Temple's bound for H₅⁴⁺ as a piece of the simple cubic lattice

Nuclei 1–5, each of charge 1, are fixed at (0,0,1), (0,1,1), (1,1,1), (2,1,0) and (2,1,1), in units of 2. An electron in ℝ³, at distances r₁, …, r₅ from them, has H = −½Δ − 1/r₁ − … − 1/r₅ in atomic units. We enclose its ground energy E from a trial function's mean ⟨H⟩ and variance σ².

Bounds are rounded outwards (lower ones down, upper ones up), and gaps come from the printed numbers. Each basis's ⟨H⟩ and Eckart's numerator are rounded up, and ρ and Eckart's denominator down.

The point group C₂ makes the sites within {1,4} and {2,5} equivalent. The distances, which the sums use unrounded, are
site | to 1 | to 2 | to 3 | to 4 | to 5 | others' charge/distance, summed | ⟨H⟩ in its 1s orbital
1 | 0 | 2 | 2.83 | 4.90 | 4.47 | 1.28 | −1.75
2 | 2 | 0 | 2 | 4.47 | 4 | 1.47 | −1.92
3 | 2.83 | 2 | 0 | 2.83 | 2 | 1.71 | −2.14

The ground state has no node, so the group leaves it unchanged, and all trial functions below are invariant too. If ρ is at most the next level of that symmetry, then ⟨(H−E)(H−ρ)⟩ ≥ 0, so E ≥ ⟨H⟩ − σ²/(ρ − ⟨H⟩) once ⟨H⟩ < ρ. Birman–Schwinger with N Sturmian shells on each of the 5 sites and a bounded tail certifies these floors under the first three such levels:
N | lowest | second | third | time
2 | −2.92 | −2.73 | −2.63 | 50 ms
4 | −2.34 | −1.87 | −1.68 | 50 ms
6 | −2.29 | −1.72 | −1.51 | 0.1 s
8 | −2.28 | −1.70 | −1.49 | 0.3 s
11 | −2.272 | −1.683 | −1.470 | 2.8 s
So take ρ = −1.69.

As a first trial function u, add up
2e^(−0.6rᵢ²) + e^(−4rᵢ²) for i = 1,4;
4e^(−0.6rᵢ²) + 3e^(−4rᵢ²) for i = 2,5;
2e^(−0.12r₃²) + 10e^(−0.6r₃²) + 5e^(−4r₃²).
With T = −½Δ and V = T − H, normalized u has ⟨T⟩ = 0.521, ⟨V⟩ = 2.758, ‖Tu‖² = 0.970, 2⟨Tu,Vu⟩ = 4.418 and ⟨V²⟩ = 8.762. So ⟨H⟩ is in [−2.237, −2.236] and σ² = ‖Hu‖² − ⟨H⟩² ≈ 0.970 − 4.418 + 8.762 − 5.003, from unrounded integrals, is at most 0.312, which gives E ≥ −2.237 − 0.312/0.546 ≥ −2.81.

Now give each site Gaussians with exponents 0.03×2.5ʲ, j = 0–31 for s, 1–10 for p, 1–6 for d and 2–4 for f, and keep their combinations of that symmetry; the interval integrals take 11 s. Temple uses the Ritz vector, and Lehmann's bound is Temple's maximized over the basis, which grows in j or in angular momentum, whichever gives the smaller σ². The split is the percentage of σ² within 0.1 of a site, from 0.1 to 1, and beyond 1 (uncertified).
basis | size | ⟨H⟩ | σ² ≤ | split | Temple | Lehmann | its gap/(−E)
s, j≤3 | 12 | −2.203 | 0.455 | 35/53/12 | −3.09 | −2.98 | 34%
s, j≤6 | 21 | −2.251 | 0.276 | 76/18/6 | −2.75 | −2.67 | 18%
s, j≤10 | 33 | −2.252 | 0.0793 | 59/20/21 | −2.40 | −2.39 | 6.1%
s, j≤15 | 48 | −2.2529 | 0.0366 | 14/42/44 | −2.318 | −2.312 | 2.6%
sp, j≤15 | 118 | −2.2679 | 0.00887 | 56/22/22 | −2.284 | −2.282 | 0.62%
sp, j≤20 | 133 | −2.26795 | 0.00451 | 13/43/44 | −2.2758 | −2.2747 | 0.30%
spd, j≤20 | 211 | −2.26873 | 0.000685 | 72/9/19 | −2.2700 | −2.2699 | 0.052%
spd, j≤25 | 226 | −2.268736 | 0.000251 | 23/25/52 | −2.26917 | −2.26910 | 0.016%
spdf, j≤25 | 277 | −2.268759 | 8.74×10⁻⁵ | 64/18/18 | −2.26892 | −2.26889 | 0.0058%
spdf, j≤31 | 295 | −2.2687592 | 4.08×10⁻⁵ | 23/38/39 | −2.268830 | −2.268805 | 0.0020%
In the last row Temple's bound is 4.08×10⁻⁵/0.579 ≈ 7.0×10⁻⁵ under ⟨H⟩, and beats the Sturmian floor −2.272.

Raising the top exponent from 7.3 to 286 divides σ² by 3.5 and lifts Temple's bound by 0.35, while the unrounded ⟨H⟩ moves by 0.001. A missing cusp costs variance in proportion to (charge × ψ)² at the site. The best ψ has |ψ| = 0.13 at {1,4}, |ψ| = 0.27 at {2,5} and |ψ| = 0.52 at {3}, which, counting every site, predicts shares of 8%, 32% and 60%; within 0.1 of the sites, the row s, j≤6 has 7%, 32% and 61%.

Leaving out some of the 295 functions moves the two unrounded bounds as follows:
left out | ⟨H⟩ rises by | Lehmann falls by
j>10 | 6.0×10⁻⁶ | 0.074
exponents up to 0.075 | 5.0×10⁻⁷ | 1.9×10⁻⁶
p | 0.00075 | 0.0076
d | 0.00054 | 0.0036
f | 2.3×10⁻⁵ | 0.00022
those on {1,4} | 0.0043 | 0.0033
those on {2,5} | 0.017 | 0.052
those on {3} | 0.028 | 0.021

The second level's floor from N = 2, −2.73, is under E itself and can't serve as ρ. With ρ = −1.87 from N = 4, Temple's last gap would be 0.00010 in place of 7.0×10⁻⁵. Ignoring symmetry, ρ couldn't exceed the first excited level, about −1.985 (uncertified), which would widen the gap at least 2.0-fold. Lehmann's method with two levels under ρ = −1.47 gives E ≥ −2.268792. Its floor for the second level of this symmetry, with the second Ritz value, puts that level in [−1.675998, −1.675911], which is [0.59276, 0.59289] above E. By Eckart's inequality, at most (⟨H⟩ − E)/(ρ − E) ≤ 3.3×10⁻⁵/0.578 ≤ 5.8×10⁻⁵ of the last Ritz vector's squared norm lies outside the true state. Altogether −2.268792 ≤ E ≤ −2.2687592.